An interlayer exciton above a metal gate

The carriers' planes are d = 2 apart, and the nearer is 5 from the gate, so v = 1/√(r² + 4) − 1/√(r² + 144). In excitonic units the relative motion in the continuum plane has H = −½∇² + V, with V = −v. Enclose E, the lowest level with angular momentum m = 0.

Bounds are rounded outwards (lower ones down, upper ones up), and coefficients so as to raise the parabola. Gaps and percentages come from the printed numbers.

Near 0, v ≈ 5/12, and far out v ≈ 70/r³. Since V ≥ −1/r, the Coulomb level with no nodes, n = 1/2, gives E ≥ −1²/(2·0.5²) = −2. V is concave in r², so it lies below the parabola −0.3382 + 0.01739r² that touches at r = 2.3. Its frequency is ω = √0.03478, so E ≤ −0.3382 + ω ≤ −0.1517.

The positive function ψ = (r + 1.6)^(1.008) exp(−0.63r) has
  Hψ/ψ = V − 0.19845 + 0.95004/(r + 1.6) − 0.004032/(r + 1.6)².
Interval arithmetic shows that this exceeds −0.211 everywhere, so by Barta's theorem E does too.
Some values, each from the unrounded v:
r | r·v | V | parabola | Hψ/ψ
0.07 | 0.0291 | −0.416 | −0.338 | −0.0474
0.2 | 0.0828 | −0.414 | −0.338 | −0.0861
0.6 | 0.237 | −0.396 | −0.332 | −0.163
1 | 0.364 | −0.364 | −0.321 | −0.198
2 | 0.543 | −0.271 | −0.269 | −0.206
4 | 0.578 | −0.145 | −0.0600 | −0.173
6 | 0.501 | −0.0836 | 0.288 | −0.157
10 | 0.340 | −0.0340 | 1.40 | −0.151

Temple's E ≥ ⟨H⟩ − variance/(ρ − ⟨H⟩) needs a floor ρ under all but one level of m = 0. Counting nodes in a staircase below V gives ρ = −0.028. The trial φ = (1 + 0.62r)exp(−0.62r) has Hφ = (0.3844 − 0.119164r)exp(−0.62r) + Vφ, so ⟨H⟩ ≈ 0.06407 − 0.25138 = −0.18731, the first term being kinetic, with variance 5.24e-4. Subtracting 5.24e-4/0.159 gives E ≥ −0.1907.

Lehmann's and Ritz's bounds from (1 + αr)exp(−αr), with a geometric sequence of α chosen afresh in each row. The moments (uncertified) are Ritz's, and the variance is that of the mixture with the highest Temple bound. Gaps are relative to the binding at the best upper bound.
functions | first α | ratio | ⟨r⟩ | ⟨v⟩ | variance | lower | upper | gap/binding | seconds, given the α
1 | 0.62 | – | 2.51 | 0.251 | 5.2e-4 | −0.1907 | −0.1873 | 0.018 | 0.02
2 | 0.75 | 1.5 | 2.31 | 0.262 | 7.2e-6 | −0.188296 | −0.188257 | 2.1e-4 | 0.03
3 | 0.63 | 1.3 | 2.33 | 0.261 | 1.8e-6 | −0.1882918 | −0.1882824 | 5.0e-5 | 0.03
5 | 0.7 | 1.3 | 2.34 | 0.261 | 7.7e-9 | −0.188283665 | −0.188283616 | 2.6e-7 | 0.04

So −0.188283665 ≤ E ≤ −0.188283616. Half of the variance comes from r < 1.3 with one function, and from r < 4.1 with 5. Relative to the binding energy, the earlier lower bounds fall short of the best upper one by 962% (Coulomb) and 12% (Barta).

Some low levels:
m, level | lower | upper
0, 1 | −0.18829 | −0.18828
1, 1 | −0.06046 | −0.06045
0, 2 | −0.02658 | −0.02657
2, 1 | −0.00554 | −0.00553
1, 2 | −0.00441 | −0.00440
0, 3 | −0.00124 | −0.00123
So 2p lies at least 0.0338 below 2s, with which 1/r makes it degenerate. The first two s levels' upper bounds give binding energies in the ratio 7.1, against 9 for 1/r.